A lower bound worked in full for HGeAl, (4e, 4o)

The model geometry is Cs, with these bond lengths in Å: Al–Ge 2.30; Ge–H 1.69. Angle: H–Ge–Al 55°. H is the Coulomb Hamiltonian of 4 electrons in the 4 natural orbitals of a ¹A′ CASSCF/cc-pVDZ solution, with 21 inner orbitals (16 a′, 5 a″) kept full.

Orbitals (Cs labels; main atomic weights):
1 (a′): mixed; Al 3s 53%, Ge 4p 23%
2 (a″): π(Al–Ge); Ge 4p 58%, Al 3p 42%
3 (a′): σ(Al–Ge); Ge 4p 50%, Al 3p 31%
4 (a″): π*(Al–Ge); Al 3p 58%, Ge 4p 41%

With E_pq = Σ_σ a†_pσ a_qσ, and leaving out the constant energy of the nuclei and inner orbitals, H = Σ h_pq E_pq + ½ Σ (pq|rs)(E_pq E_rs − δ_qr E_ps). The integrals below, rounded to whole millihartrees (mEh), define this finite model, whose lower bounds say nothing about the continuum. Those not related to them by permutation symmetry are zero.
h₁₁ = −1119, h₂₂ = −987, h₃₃ = −983, h₄₄ = −844, h₁₃ = −26, h₂₄ = −20
(11|11) = 284, (22|22) = 278, (33|33) = 290, (44|44) = 270, (11|22) = 249, (11|33) = 277, (11|44) = 264, (22|33) = 254, (22|44) = 260, (33|44) = 258
(12|12) = 23, (13|13) = 82, (14|14) = 45, (23|23) = 13, (24|24) = 71, (34|34) = 23
(11|13) = −9, (11|24) = −12, (12|14) = −12, (12|34) = 19, (13|22) = 21, (13|24) = 59, (13|33) = 12, (13|44) = −6, (14|23) = 15, (14|34) = −12, (22|24) = 22, (23|34) = −2, (24|33) = 8, (24|44) = −3

Enclose its lowest singlet energy E by a trial state and a certificate short enough to check.

Energy bounds are rounded outwards (lower ones down, upper ones up), and floors on eigenvalues and the certificate's constant are rounded down. Gaps come from the printed energies.

The determinant Φ with occupations |2200⟩ has E₀ = 2h₁₁ + 2h₂₂ + (11|11) + (22|22) + 4(11|22) − 2(12|12) = −2700. These orthogonal functions have its spin:
E₃₁E₄₂Φ, with squared norm 4 and coupling to Φ 4(13|24) − 2(14|23) = 206
E₃₁²Φ/2, with coupling to Φ (13|13) = 82, lies −2h₁₁ + 2h₃₃ − (11|11) + (33|33) − 4(11|22) + 4(22|33) + 2(12|12) − 2(23|23) = 318 above it
E₄₂²Φ/2, with coupling to Φ (24|24) = 71
E₄₁²Φ/2, with coupling to Φ (14|14) = 45
E₃₁²E₄₂²Φ/4, with coupling to Φ 0
On Φ and these, H − E₀ has the lower triangle [0; 206, 1720; 82, 198, 318; 71, 198, 0, 294; 45, −68, 23, 23, 484; 0, 206, 71, 82, 13, 592]. The coefficients 1, −0.08, −0.19, −0.17, −0.08, 0.07 give E ≤ −2700 − 52.911/1.1019 ≤ −2748.01. Full CI, which is numerically exact, gives E ≤ −2756.985, so the correlation energy E₀ − E is 56.985 mEh.

On 4 electrons, H is a sum over pairs of K = (h + h′)/3 + v, where h and h′ act on the pair's two electrons and v is their repulsion. A singlet has on average 3 singlet and 3 triplet pairs. Each costs at least K's lowest eigenvalue for its spin (the D condition). The normalized pair 11 has 2×(−1119)/3 + 284 = −462.0, and 12 has (−1119 − 987)/3 + 249 ± 23. Here are K's blocks, as rounded lower triangles, each with a floor on its eigenvalues that was proved by exact elimination.
Singlet 11, 13, 22, 24, 33, 44: [−462.0; −25.0, −341.7; 23.0, 0, −380.0; −17.0, 34.0, 21.7, −279.3; 82.0, 4.7, 13.0, −2.8, −365.3; 45.0, −17.0, 71.0, −13.7, 23.0, −292.7] ≥ −515.9
Singlet 12, 14, 23, 34: [−430.0; −30.7, −345.3; 12.3, 78.0, −389.7; 74.0, −26.7, −0.7, −328.0] ≥ −480.5
Triplet 12, 14, 23, 34: [−476.0; −6.7, −435.3; −12.3, −40.0, −415.7; 44.0, −2.7, −3.3, −374.0] ≥ −496.5
Triplet 13, 24: [−505.7; 4.0, −421.3] ≥ −505.9
So E ≥ −3×515.9 − 3×505.9 = −3065.4, a gap of 541% of the correlation energy.

Holes give the Q condition. The full shell has the Fock elements F₁₁ = −1119 + 284 + 2×249 − 23 + 2×277 − 82 + 2×264 − 45 = 595, F₂₂ = −987 + 278 + 2×249 − 23 + 2×254 − 13 + 2×260 − 71 = 710, F₃₃ = −983 + 290 + 2×277 − 82 + 2×254 − 13 + 2×258 − 23 = 767, F₄₄ = −844 + 270 + 2×264 − 45 + 2×260 − 71 + 2×258 − 23 = 851, F₁₃ = 19 and F₂₄ = 5, and the energy tr(h + F) = −1010. Its 4 holes have −F for h and the same repulsion, and form 3 singlet and 3 triplet pairs.
Singlet 11, 13, 22, 24, 33, 44: [−112.7; −21.7, −95.0; 23.0, 0, −195.3; −17.0, 34.0, 28.8, −189.3; 82.0, 8.0, 13.0, −2.8, −221.3; 45.0, −17.0, 71.0, −6.6, 23.0, −297.3] ≥ −340.2
Singlet 12, 14, 23, 34: [−163.0; −25.7, −173.0; 14.7, 78.0, −225.3; 74.0, −24.3, 4.3, −258.3] ≥ −299.9
Triplet 12, 14, 23, 34: [−209.0; −1.7, −263.0; −14.7, −40.0, −251.3; 44.0, −0.3, −8.3, −304.3] ≥ −321.7
Triplet 13, 24: [−259.0; 4.0, −331.3] ≥ −331.6
So E ≥ −1010 − 3×340.2 − 3×331.6 = −3025.4, a gap of 471%.

Subtracting squares first does better. Let γ_pq = ⟨E_pq⟩ and Γ_pq,rs = Σ_στ ⟨a†_pσ a†_qτ a_sτ a_rσ⟩ = Γ_qp,sr = Γ_rs,pq in a real state, so that ⟨H⟩ = Σ h_pq γ_pq + ½ Σ (pr|qs) Γ_pq,rs. ‖B‖² is ⟨B†B⟩ summed over any spin components, P†_pq = a†_p↑a†_q↓ + a†_q↑a†_p↓ (one term if p = q), T†_pq creates a normalized triplet pair, and σ_pq = a†_p σ a_q with Pauli's matrices.
s₁ = ‖P†₁₃ + 0.41P†₂₄ − 0.4P†₁₁ − 0.14P†₃₃‖² = 2.5158 − 1.16γ₁₁ − 0.1681γ₂₂ − 1.0196γ₃₃ − 0.1681γ₄₄ + 1.08γ₁₃ + 0.08Γ₁₁,₁₁ + Γ₁₃,₁₃ + Γ₁₃,₃₁ + 0.1681Γ₂₄,₂₄ + 0.1681Γ₂₄,₄₂ + 0.0098Γ₃₃,₃₃ − 0.8Γ₁₁,₁₃ − 0.328Γ₁₁,₂₄ + 0.056Γ₁₁,₃₃ + 0.82Γ₁₃,₂₄ − 0.28Γ₁₃,₃₃ + 0.82Γ₁₃,₄₂ − 0.1148Γ₂₄,₃₃
s₂ = ‖E₂₄ + 0.85E₁₃ + 0.42E₄₂ + 0.38E₃₁‖² = 0.1444γ₁₁ + 0.1764γ₂₂ + 0.7225γ₃₃ + γ₄₄ + 0.8669Γ₁₃,₃₁ + 1.1764Γ₂₄,₄₂ + 0.646Γ₁₁,₃₃ + 1.474Γ₁₂,₃₄ + 2.0192Γ₁₄,₃₂ + 0.84Γ₂₂,₄₄
s₃ = ‖T†₁₃‖² = 3 − 1.5γ₁₁ − 1.5γ₃₃ + 0.5Γ₁₃,₁₃ − 0.5Γ₁₃,₃₁
s₄ = ‖σ₁₁ + 0.35σ₂₂ − 0.26σ₂₄ + 0.23σ₁₃‖² = 3γ₁₁ + 0.3675γ₂₂ + 0.1587γ₃₃ + 0.2028γ₄₄ + 1.38γ₁₃ − 0.546γ₂₄ − 3Γ₁₁,₁₁ − 0.7Γ₁₂,₁₂ − 1.4Γ₁₂,₂₁ − 0.1058Γ₁₃,₁₃ − 0.0529Γ₁₃,₃₁ − 0.3675Γ₂₂,₂₂ − 0.1352Γ₂₄,₂₄ − 0.0676Γ₂₄,₄₂ − 1.38Γ₁₁,₁₃ + 0.52Γ₁₂,₁₄ − 0.322Γ₁₂,₂₃ − 0.161Γ₁₂,₃₂ + 1.04Γ₁₂,₄₁ + 0.2392Γ₁₄,₂₃ + 0.1196Γ₁₄,₃₂ + 0.546Γ₂₂,₂₄
s₅ = ‖P†₁₁ + 0.25P†₃₃ + 0.23P†₂₂ + 0.22P†₄₄‖² = 1.1638 − γ₁₁ − 0.0529γ₂₂ − 0.0625γ₃₃ − 0.0484γ₄₄ + 0.5Γ₁₁,₁₁ + 0.02645Γ₂₂,₂₂ + 0.03125Γ₃₃,₃₃ + 0.0242Γ₄₄,₄₄ + 0.23Γ₁₁,₂₂ + 0.25Γ₁₁,₃₃ + 0.22Γ₁₁,₄₄ + 0.0575Γ₂₂,₃₃ + 0.0506Γ₂₂,₄₄ + 0.055Γ₃₃,₄₄
s₆ = ‖P†₁₂ − 0.96P†₁₄ + 0.31P†₃₄‖² = 4.0354 − 1.9216γ₁₁ − γ₂₂ − 0.0961γ₃₃ − 1.0177γ₄₄ + 0.5952γ₁₃ + 1.92γ₂₄ + Γ₁₂,₁₂ + Γ₁₂,₂₁ + 0.9216Γ₁₄,₁₄ + 0.9216Γ₁₄,₄₁ + 0.0961Γ₃₄,₃₄ + 0.0961Γ₃₄,₄₃ − 1.92Γ₁₂,₁₄ + 0.62Γ₁₂,₃₄ − 1.92Γ₁₂,₄₁ + 0.62Γ₁₂,₄₃ − 0.5952Γ₁₄,₃₄ − 0.5952Γ₁₄,₄₃
s₇ = ‖P†₂₂ − 0.54P†₁₁ + 0.41P†₂₄ + 0.12P†₁₃‖² = 1.6566 − 0.306γ₁₁ − 1.1681γ₂₂ − 0.0144γ₃₃ − 0.1681γ₄₄ + 0.1296γ₁₃ − 0.82γ₂₄ + 0.1458Γ₁₁,₁₁ + 0.0144Γ₁₃,₁₃ + 0.0144Γ₁₃,₃₁ + 0.5Γ₂₂,₂₂ + 0.1681Γ₂₄,₂₄ + 0.1681Γ₂₄,₄₂ − 0.1296Γ₁₁,₁₃ − 0.54Γ₁₁,₂₂ − 0.4428Γ₁₁,₂₄ + 0.24Γ₁₃,₂₂ + 0.0984Γ₁₃,₂₄ + 0.0984Γ₁₃,₄₂ + 0.82Γ₂₂,₂₄
s₈ = ‖P†₁₂ + 0.32P†₃₄ + 0.29P†₂₃‖² = 2.373 − γ₁₁ − 1.0841γ₂₂ − 0.1865γ₃₃ − 0.1024γ₄₄ − 0.58γ₁₃ − 0.1856γ₂₄ + Γ₁₂,₁₂ + Γ₁₂,₂₁ + 0.0841Γ₂₃,₂₃ + 0.0841Γ₂₃,₃₂ + 0.1024Γ₃₄,₃₄ + 0.1024Γ₃₄,₄₃ + 0.58Γ₁₂,₂₃ + 0.58Γ₁₂,₃₂ + 0.64Γ₁₂,₃₄ + 0.64Γ₁₂,₄₃ + 0.1856Γ₂₃,₃₄ + 0.1856Γ₂₃,₄₃
s₉ = ‖σ₁₃ − σ₂₄ − 0.52σ₁₁ + 0.07σ₂₂‖² = 0.8112γ₁₁ + 0.0147γ₂₂ + 3γ₃₃ + 3γ₄₄ − 3.12γ₁₃ − 0.42γ₂₄ − 0.8112Γ₁₁,₁₁ + 0.0728Γ₁₂,₁₂ + 0.1456Γ₁₂,₂₁ − 2Γ₁₃,₁₃ − Γ₁₃,₃₁ − 0.0147Γ₂₂,₂₂ − 2Γ₂₄,₂₄ − Γ₂₄,₄₂ + 3.12Γ₁₁,₁₃ − 1.04Γ₁₂,₁₄ − 0.28Γ₁₂,₂₃ − 0.14Γ₁₂,₃₂ − 2.08Γ₁₂,₄₁ + 4Γ₁₄,₂₃ + 2Γ₁₄,₃₂ + 0.42Γ₂₂,₂₄
s₁₀ = ‖P†₂₂ − 0.25P†₁₁ + 0.19P†₄₄ − 0.06P†₃₃‖² = 1.1022 − 0.0625γ₁₁ − γ₂₂ − 0.0036γ₃₃ − 0.0361γ₄₄ + 0.03125Γ₁₁,₁₁ + 0.5Γ₂₂,₂₂ + 0.0018Γ₃₃,₃₃ + 0.01805Γ₄₄,₄₄ − 0.25Γ₁₁,₂₂ + 0.015Γ₁₁,₃₃ − 0.0475Γ₁₁,₄₄ − 0.06Γ₂₂,₃₃ + 0.19Γ₂₂,₄₄ − 0.0114Γ₃₃,₄₄

In ⟨H⟩ − 25s₁ − 57s₂ − 21.4s₃ − 22s₄ − 163s₅ − 19.4s₆ − 28s₇ − 16.6s₈ − s₉ − 8s₁₀, these coefficients change:
constant: −2.5158×25 − 3×21.4 − 1.1638×163 − 4.0354×19.4 − 1.6566×28 − 2.373×16.6 − 1.1022×8 ≥ −489.68
γ₁₁: −1119 + 1.16×25 − 0.1444×57 + 1.5×21.4 − 3×22 + 163 + 1.9216×19.4 + 0.306×28 + 16.6 − 0.8112×1 + 0.0625×8 ≈ −906.99
γ₂₂: −987 + 0.1681×25 − 0.1764×57 − 0.3675×22 + 0.0529×163 + 19.4 + 1.1681×28 + 1.0841×16.6 − 0.0147×1 + 8 ≈ −914.23
γ₃₃: −983 + 1.0196×25 − 0.7225×57 + 1.5×21.4 − 0.1587×22 + 0.0625×163 + 0.0961×19.4 + 0.0144×28 + 0.1865×16.6 − 3×1 + 0.0036×8 ≈ −957.5
γ₄₄: −844 + 0.1681×25 − 57 − 0.2028×22 + 0.0484×163 + 1.0177×19.4 + 0.1681×28 + 0.1024×16.6 − 3×1 + 0.0361×8 ≈ −869.93
γ₁₃: −52 − 1.08×25 − 1.38×22 − 0.5952×19.4 − 0.1296×28 + 0.58×16.6 + 3.12×1 ≈ −111.79
γ₂₄: −40 + 0.546×22 − 1.92×19.4 + 0.82×28 + 0.1856×16.6 + 0.42×1 ≈ −38.78
Γ₁₁,₁₁: 142 − 0.08×25 + 3×22 − 0.5×163 − 0.1458×28 + 0.8112×1 − 0.03125×8 ≈ 120.98
Γ₁₂,₁₂: 249 + 0.7×22 − 19.4 − 16.6 − 0.0728×1 ≈ 228.33
Γ₁₂,₂₁: 23 + 1.4×22 − 19.4 − 16.6 − 0.1456×1 ≈ 17.65
Γ₁₃,₁₃: 277 − 25 − 0.5×21.4 + 0.1058×22 − 0.0144×28 + 2×1 ≈ 245.22
Γ₁₃,₃₁: 82 − 25 − 0.8669×57 + 0.5×21.4 + 0.0529×22 − 0.0144×28 + 1 ≈ 20.05
Γ₁₄,₁₄: 264 − 0.9216×19.4 ≈ 246.12
Γ₁₄,₄₁: 45 − 0.9216×19.4 ≈ 27.12
Γ₂₂,₂₂: 139 + 0.3675×22 − 0.02645×163 − 0.5×28 + 0.0147×1 − 0.5×8 ≈ 124.79
Γ₂₃,₂₃: 254 − 0.0841×16.6 ≈ 252.6
Γ₂₃,₃₂: 13 − 0.0841×16.6 ≈ 11.6
Γ₂₄,₂₄: 260 − 0.1681×25 + 0.1352×22 − 0.1681×28 + 2×1 ≈ 256.07
Γ₂₄,₄₂: 71 − 0.1681×25 − 1.1764×57 + 0.0676×22 − 0.1681×28 + 1 ≈ −2.48
Γ₃₃,₃₃: 145 − 0.0098×25 − 0.03125×163 − 0.0018×8 ≈ 139.65
Γ₃₄,₃₄: 258 − 0.0961×19.4 − 0.1024×16.6 ≈ 254.44
Γ₃₄,₄₃: 23 − 0.0961×19.4 − 0.1024×16.6 ≈ 19.44
Γ₄₄,₄₄: 135 − 0.0242×163 − 0.01805×8 ≈ 130.91
Γ₁₁,₁₃: −18 + 0.8×25 + 1.38×22 + 0.1296×28 − 3.12×1 ≈ 32.87
Γ₁₁,₂₂: 23 − 0.23×163 + 0.54×28 + 0.25×8 = 2.63
Γ₁₁,₂₄: −24 + 0.328×25 + 0.4428×28 ≈ −3.4
Γ₁₁,₃₃: 82 − 0.056×25 − 0.646×57 − 0.25×163 − 0.015×8 ≈ 2.91
Γ₁₁,₄₄: 45 − 0.22×163 + 0.0475×8 = 9.52
Γ₁₂,₁₄: −24 − 0.52×22 + 1.92×19.4 + 1.04×1 ≈ 2.85
Γ₁₂,₂₃: 0.322×22 − 0.58×16.6 + 0.28×1 ≈ −2.26
Γ₁₂,₃₂: 42 + 0.161×22 − 0.58×16.6 + 0.14×1 ≈ 36.05
Γ₁₂,₃₄: 118 − 1.474×57 − 0.62×19.4 − 0.64×16.6 = 11.33
Γ₁₂,₄₁: −24 − 1.04×22 + 1.92×19.4 + 2.08×1 ≈ −7.55
Γ₁₂,₄₃: 30 − 0.62×19.4 − 0.64×16.6 ≈ 7.35
Γ₁₃,₂₂: −0.24×28 = −6.72
Γ₁₃,₂₄: 38 − 0.82×25 − 0.0984×28 ≈ 14.74
Γ₁₃,₃₃: 24 + 0.28×25 = 31
Γ₁₃,₄₂: 30 − 0.82×25 − 0.0984×28 ≈ 6.74
Γ₁₄,₂₃: 38 − 0.2392×22 − 4×1 ≈ 28.74
Γ₁₄,₃₂: 118 − 2.0192×57 − 0.1196×22 − 2×1 ≈ −1.73
Γ₁₄,₃₄: −12 + 0.5952×19.4 ≈ −0.45
Γ₁₄,₄₃: −24 + 0.5952×19.4 ≈ −12.45
Γ₂₂,₂₄: 44 − 0.546×22 − 0.82×28 − 0.42×1 ≈ 8.61
Γ₂₂,₃₃: 13 − 0.0575×163 + 0.06×8 ≈ 4.11
Γ₂₂,₄₄: 71 − 0.84×57 − 0.0506×163 − 0.19×8 ≈ 13.35
Γ₂₃,₃₄: −4 − 0.1856×16.6 ≈ −7.08
Γ₂₃,₄₃: 16 − 0.1856×16.6 ≈ 12.92
Γ₂₄,₃₃: −4 + 0.1148×25 = −1.13
Γ₃₃,₄₄: 23 − 0.055×163 + 0.0114×8 ≈ 14.13
Sharing each, unrounded, among its equal moments gives new integrals, and a new K.
Singlet 11, 13, 22, 24, 33, 44: [−362.71; −3.11, −356.23; 2.63, −4.75, −359.91; −2.41, 10.74, −3.05, −341.13; 2.91, −4.43, 4.11, −0.80, −359.04; 9.52, −16.97, 13.35, −13.38, 14.13, −318.13] ≥ −364.78
Singlet 12, 14, 23, 34: [−361.09; −8.81, −319.07; −1.74, 13.51, −359.70; 9.34, −25.08, −3.54, −335.27] ≥ −364.75
Triplet 12, 14, 23, 34: [−396.40; −1.26, −373.31; −0.53, 15.23, −382.91; 1.99, −12.63, −3.54, −374.15] ≥ −396.59
Triplet 13, 24: [−396.32; 4.00, −336.18] ≥ −396.59
So E ≥ −489.68 − 3×364.78 − 3×396.59 = −2773.79, a gap of 29%, and with the short trial state −2773.79 ≤ E ≤ −2748.01.

What each square buys, with the weights optimized afresh each time:
square | E ≥ with those up to it | E ≥ with all but it
s₁ | −2956.8 | −2796.3
s₂ | −2922.9 | −2900.2
s₃ | −2870.9 | −2796.0
s₄ | −2844.9 | −2832.9
s₅ | −2822.7 | −2841.3
s₆ | −2804.3 | −2795.6
s₇ | −2785.0 | −2786.3
s₈ | −2774.9 | −2785.0
s₉ | −2772.7 | −2774.9
s₁₀ | −2772.5 | −2772.7

A semidefinite program over all squares of aa, a†a† and a†a (DQG) certifies −2760.80 (a gap of 6.7%, in 0.03 s). Adding T1 and T2′, the sums of two squares of cubic operators whose three-electron terms cancel, gives −2757.171 (a gap of 0.33%, in 0.07 s).